An acceptor in a cubic valence band without spin–orbit coupling under uniaxial strain

The Luttinger parameters are γ₁ = 1, γ₂ = 0.3 and γ₃ = 0.35. With spin-1 matrices J, in effective atomic units, H = 1.1p² − 0.9Σ_a p_a²J_a² − 1.05Σ_(a<b) p_ap_b(J_aJ_b + J_bJ_a) + 0.25J_z² − 1/r. Enclose E, the lowest level with F_z = L_z + J_z ≡ 1 mod 4 and even parity, in the 3D continuum.

Bounds, including intermediate ones, are rounded outwards (lower ones down, upper ones up); even an exact value may get a small safety margin. Gaps and percentages come from the printed numbers.

The bands' inverse masses are 0.4 and 2.2 along [001], and 0.3 and 2.4 along [111]. At p = 0 the states J_z = 1, 0, −1 have energies 0.25, 0 and 0.25, so the lowest edge is E₀ = 0. The kinetic energy is ½p·Gp for a 9×9 matrix G, whose symmetric choice has eigenvalues −0.65 (×3), 1.15 (×2), 1.45 (×3) and 4.3. The momenta commute, so 0.9iε_abc J_c can be added to G_ab for free, which makes them 0.25 (×5), 0.55 (×3) and 6.1.

The kinetic energy is at least 0.1245p², and the sector's lowest Coulomb level has n = 1, so E ≥ −1/(2·0.249·1²) ≥ −2.0081. From above, the trial function e^(−λr) with nℓ, m, spin = 1s, 0, 1 has ⟨H⟩ = 0.5λ² − λ + 0.25, and λ = 1 gives E ≤ −0.25.

To prove E ≥ ε, show that H − ε has no negative eigenvalue. For a share t of the kinetic energy, write H − ε = [t(p² + λ²)/2 − 1/r] + W. The bracket is diagonal in the Sturmians, which are Coulomb functions with the common exponent λ and ⟨1/r⟩ = 1. Its entries are tλn − 1, with n = radial nodes + ℓ + 1, so only the first few are negative. W is a sum of squares ‖Xψ‖². Projecting each Xψ on a few Sturmians can only lower it, and leaves a finite matrix (Bazley–Fox).

Take t = 0.24, λ = 3.2 and ε = −1.2289, so that W = ½p·(G − 0.24)p + diag(0.2501, 0.0001, 0.2501). Drop the last term, which is positive. Let c₁ to c₇ be ψ's coefficients on (nℓ, m, spin) = (1s, 0, 1), (2s, 0, 1), (3s, 0, 1), (3d, 2, −1), (3d, 1, 0), (3d, 0, 1), (3d, −2, −1). The bracket is nonnegative on all others, and on these it gives
  −0.232c₁² + 0.536c₂² + 1.304c₃² + 1.304c₄² + 1.304c₅² + 1.304c₆² + 1.304c₇².
Projected on n ≤ 2, the term in p·(G − t)p adds
  0.9120(c₁ − (√3/3)c₃ + (65/38)c₄ − (35√2/38)c₅ + (5√6/19)c₆ − (5/38)c₇)²
  + 0.4676(c₄ − 0.3725c₅ + 0.5735c₆ + 0.4390c₇)²
  + 0.08375(c₅ + 1.236c₆ − 0.9534c₇)²
  + 0.07528(c₆ − 0.5265c₇)²
  + 0.05311(c₇)².
The sum has the diagonal 0.680, 0.536, 1.61, 4.44, 3.00, 2.04, 1.56. Eliminating c₇ down to c₁ gives the pivots 1.56, 2.03, 2.71, 2.54, 1.39, 0.536, 0.011. With no negative pivots, E ≥ −1.2289.

Now every square is projected on n ≤ N + 1 and ℓ ≤ max ℓ + 1. The upper bound is Rayleigh–Ritz's on n ≤ N, with its own λ, and both are checked in interval arithmetic.
N | max ℓ | functions | λ | t | lower | upper | gap/binding | seconds, given λ
1 | 0 | 1 | 2.9 | 0.245 | −1.04 | −0.25 | 1.0 | 0.2
2 | 1 | 2 | 2.7 | 0.24 | −0.99 | −0.25 | 0.94 | 0.1
3 | 2 | 7 | 2.7 | 0.23 | −0.857 | −0.736 | 0.15 | 0.2
5 | 4 | 24 | 2.7 | 0.22 | −0.814 | −0.778 | 0.046 | 0.2
7 | 5 | 48 | 2.7 | 0.21 | −0.802 | −0.7842 | 0.023 | 0.2
10 | 6 | 124 | 2.7 | 0.21 | −0.7944 | −0.7889 | 0.0070 | 0.2
14 | 7 | 212 | 2.7 | 0.21 | −0.7918 | −0.78966 | 0.0027 | 0.4
20 | 8 | 500 | 2.7 | 0.21 | −0.79064 | −0.78993 | 9.0e-4 | 2
24 | 9 | 640 | 2.7 | 0.21 | −0.79038 | −0.78995 | 5.4e-4 | 2
The binding energy obeys 0.78995 ≤ −E ≤ 0.79038, and relative gaps use its lower end. The earlier lower bounds fall short of the best upper one by 154% (G's least eigenvalue) and 56% (the worked projection).

Keeping only the lowest angular momenta, at N = 14 and the same λ, with t searched afresh:
max ℓ | its weight in ψ at N = 24 (uncertified) | lower | upper
0 | 0.8062 | −0.93 | −0.24
2 | 0.1888 | −0.801 | −0.773
4 | 0.0044 | −0.7924 | −0.7871

The best Ritz function's moments (uncertified), with the first trial's in brackets, are ⟨1/r⟩ ≈ 2.04 (1.00), ⟨r⟩ ≈ 0.808 (1.50), ⟨p²⟩ ≈ 5.78 (1.00), ⟨J_z⟩ ≈ 0.729 (1.00) and ⟨J_z²⟩ ≈ 0.910 (1.00).

Other levels, bounded the same way:
sector | level | lower | upper | level − E ≥ | ≤
F_z ≡ 0 mod 4, even | 1 | −0.98996 | −0.98954 | −0.20001 | −0.19916
F_z ≡ 1 mod 4, odd | 1 | −0.30315 | −0.30314 | 0.48680 | 0.48724
F_z ≡ 0 mod 4, odd | 1 | −0.20930 | −0.20924 | 0.58065 | 0.58114

Varying the coefficient of J_z²:
coefficient of J_z² | binding at least | at most
0 | 1.02048 | 1.02089
0.125 | 0.90451 | 0.90496
0.25 | 0.78995 | 0.79038
0.5 | 0.56661 | 0.56742
1 | 0.1735 | 0.1787